Five quantum particles joined as a network of 6 bonds: bounds from springs

Five distinguishable particles of mass 1 move in the three-dimensional continuum at zero total momentum. They are bonded along 12, 24, 25, 34, 35, 45, and H = Σpᵢ²/2mᵢ + Σ_bonds v(r), with ħ = 1. Bound the ground-state energy E for v = √r and v = r⁶.

Bounds are rounded outwards (lower ones down, upper ones up), and the constants in their formulas in the safe direction; error margins can move even an exact value by one in its last digit. Percentages come from the printed numbers.

If the kinetic energy is at least Σap², with each p conjugate to its bond, then E is at least the sum of the lowest levels e(a) of ap² + v. The naive split divides each particle's 1/2m equally among its bonds. Any springs kr²/2 on the bonds give a split that wastes nothing: if their ground state has ⟨r²⟩ = (3/2)D on a bond, then a = kD²/2 and p = Σₗ⟨rₗ·r⟩pₗ/⟨r²⟩ (optimized Hall–Post). In the tables D, a and e are rounded down in turn, and sums count each bond of a row. For k = 1 the normal modes' z = ω² solve (z − 4)(z³ − 8z² + 18z − 10) = 0, and are 0.830, 2.69, 4, 4.48, so Σω = ΣD ≈ 6.668.
bonds | naive a | D | a
12 | 1/2 + 1/6 = 2/3 | 1.32856 | 0.88253
24, 25 | 1/6 + 1/6 = 1/3 | 1.06754 | 0.56982
34, 35 | 1/4 + 1/6 = 5/12 | 1.10200 | 0.60720
45 | 1/6 + 1/6 = 1/3 | 0.99999 | 0.49999

For v = √r, scaling gives e(a) ≥ 1.83339 a^(1/5). The best springs obey k ∝ 1/D^(3/4), solved by iteration (0.04 s) and rounded.
bond | naive e | e at k = 1 | tuned k | D | a | e
12 | 1.690 | 1.78813 | 0.73 | 1.54262 | 0.86858 | 1.78244
24 (×2) | 1.471 | 1.63833 | 0.94 | 1.10284 | 0.57164 | 1.63937
34 (×2) | 1.538 | 1.65928 | 0.92 | 1.14275 | 0.60070 | 1.65571
45 | 1.471 | 1.59605 | 1 | 1.01797 | 0.51813 | 1.60746
Summing over bonds gives E ≥ 9.179 (naive), 9.97940 (k = 1) and 9.98006 (tuned k). Parabolas α + 0.199 kr²/2 that touch v lie above it, so envelope theory gives Σα + (3/2)Σω ≤ 6.331 + 9.481 × √0.199, and E ≤ 10.561. A Gaussian with variances sD has ⟨H⟩ ≤ 2.3701/s + 7.6911 s^(1/4), so E ≤ 10.025 at s = 1.18. Write it as exp(−ρ²/4s). Any function of this hyperradius ρ sees at most −0.79004∇² + 4.1983 √ρ in 12 dimensions, the operator that reproduces those terms, so E ≤ 10.012. A sum of 50 Gaussians reaches 9.995 (8.4 s).
Thus 9.98006 ≤ E ≤ 9.995. Relative to the best upper bound, the three splits fall short by 8.2%, 0.16% and 0.15%, and the envelope misses by 5.7%. Tuning the springs closes 4% of the gap left at k = 1.

For v = r⁶, scaling gives e(a) ≥ 4.33859 a^(3/4). The best springs obey k ∝ D², solved by iteration (0.03 s) and rounded.
bond | naive e | e at k = 1 | tuned k | D | a | e
12 | 3.200 | 3.9504 | 1 | 1.33742 | 0.89434 | 3.9900
24 (×2) | 1.903 | 2.8454 | 0.8 | 1.19306 | 0.56935 | 2.8436
34 (×2) | 2.250 | 2.9843 | 0.83 | 1.21981 | 0.61749 | 3.0221
45 | 1.903 | 2.5797 | 0.73 | 1.13776 | 0.47249 | 2.4725
Summing over bonds gives E ≥ 13.409 (naive), 18.1895 (k = 1) and 18.1939 (tuned k). Parabolas α + 4.91 kr²/2 that touch v lie below it, so envelope theory gives Σα + (3/2)Σω ≥ −6.762 + 9.152 × √4.91, and E ≥ 13.517. A Gaussian with variances sD has ⟨H⟩ ≤ 2.2882/s + 1143.7 s³, so E ≤ 18.986 at s = 0.161. Functions of its hyperradius see at most −0.76274∇² + 0.42549 ρ⁶ in 12 dimensions, so E ≤ 18.666. A sum of 50 Gaussians reaches 18.380 (1.5 s).
Thus 18.1939 ≤ E ≤ 18.380. Relative to the best upper bound, the three splits fall short by 27%, 1.0% and 1.0%, and the envelope misses by 26%. Tuning the springs closes 2% of the gap left at k = 1.